Quantum Max Cut on a graph with 6 vertices and 7 edges, with weights

On 6 qubits, hᵢⱼ = (1 − SWAPᵢⱼ)/2 projects on a singlet. Bound the top eigenvalue λ of Σ w hᵢⱼ over the 7 edges:
w = 3 on 5–6
w = 2 on 3–4
w = 1 on 1–2, 2–3, 2–4, 3–6, 4–5

Bounds are rounded outwards (lower ones down, upper ones up). Percentages come from the printed bounds, and the share of λ that the matching achieves is rounded down.

Any state's score bounds λ from below. A maximum cut, {1,4,6} | {2,3,5}, misses 2–3, and scores 9/2 as a product state. Singlets on the matching 1–2, 3–4, 5–6 leave 1/4 on the other edges, and score 6 + 4/4 = 7.

From above, a star of d edges has Σh ≤ (d+1)/2, so the positive parts of 2⟨h⟩ − 1 form a fractional matching. Its dual, yᵢ + yⱼ ≥ w with y = 3 on {6}, 2 on {4} and 1 on {2} (0 elsewhere), gives λ ≤ (10 + 6)/2 = 8.

Squares of Hermitian operators are nonnegative, and expand by h² = h and {hᵢⱼ, hᵢₖ} = (hᵢⱼ + hᵢₖ − hⱼₖ)/2. Images are under (3 4)(5 6).
  (8 − 7h₃₄ − 3h₃₆)² = 64 − 52.5h₃₄ − 28.5h₃₆ − 10.5h₄₆, weight 3, 2 images
  (9 − 3h₃₆ − 8h₅₆)² = 81 − 33h₃₆ − 68h₅₆ − 12h₃₅, weight 7, 2 images
  (3 − 2(h₂₃ + h₂₄ + h₃₄))² = 9 − 6(h₂₃ + h₂₄ + h₃₄), weight 53
The weighted sum is ≥ 0, with constant 2×3×64 + 2×7×81 + 53×9 = 1995. Dropping non-edges, each coefficient of −h should reach 318w:
  1–2: 0, short by 318
  2–3, 2–4: 53×6 = 318
  3–4: 2×3×52.5 + 53×6 = 633, short by 3
  3–6, 4–5: 3×28.5 + 7×33 = 316.5, short by 1.5 each
  5–6: 2×7×68 = 952, short by 2
Since h ≤ 1, λ ≤ (1995 + 326)/318 < 7.2988.

Diagonalization certifies 7.18350 ≤ λ ≤ 7.18351. Measured from the lower end, the stars are 11% off and these squares 1.6%. At level k of a hierarchy, a semidefinite program finds the best sum of squares of degree-k polynomials in Paulis or swaps:
  Pauli level 1 (9 moments): λ ≤ 8.6541, 20% off
  swap level 1 (34 moments): λ ≤ 7.18356, <0.001% off
  Pauli level 2 (34 moments): λ ≤ 7.18351, <0.001% off
  swap level 2 (43 moments, 0.1 s): λ ≤ 7.18351, <0.001% off

Total spin 3 scores 0. For each lower total spin S, the top eigenvalue, and its bound from swap level 1 with ⟨hS²⟩ = S(S+1)⟨h⟩ imposed:
  S = 2, irrep [5,1], dimension 6 − 1 = 5: x/2 ≈ 3.809, where x² − 13x + 41 = 0; bound 3.810
  S = 1, irrep [4,2], dimension 15 − 6 = 9: 6.185; bound 6.189
  S = 0, irrep [3,3], dimension 20 − 15 = 5: x/2 ≈ 7.184, where x³ − 24x² + 159x − 296 = 0; bound 7.184
Only S = 0 has a bound reaching λ.

By the printed squares alone, the matching achieves 7/7.2988 ≥ 95.9% of λ.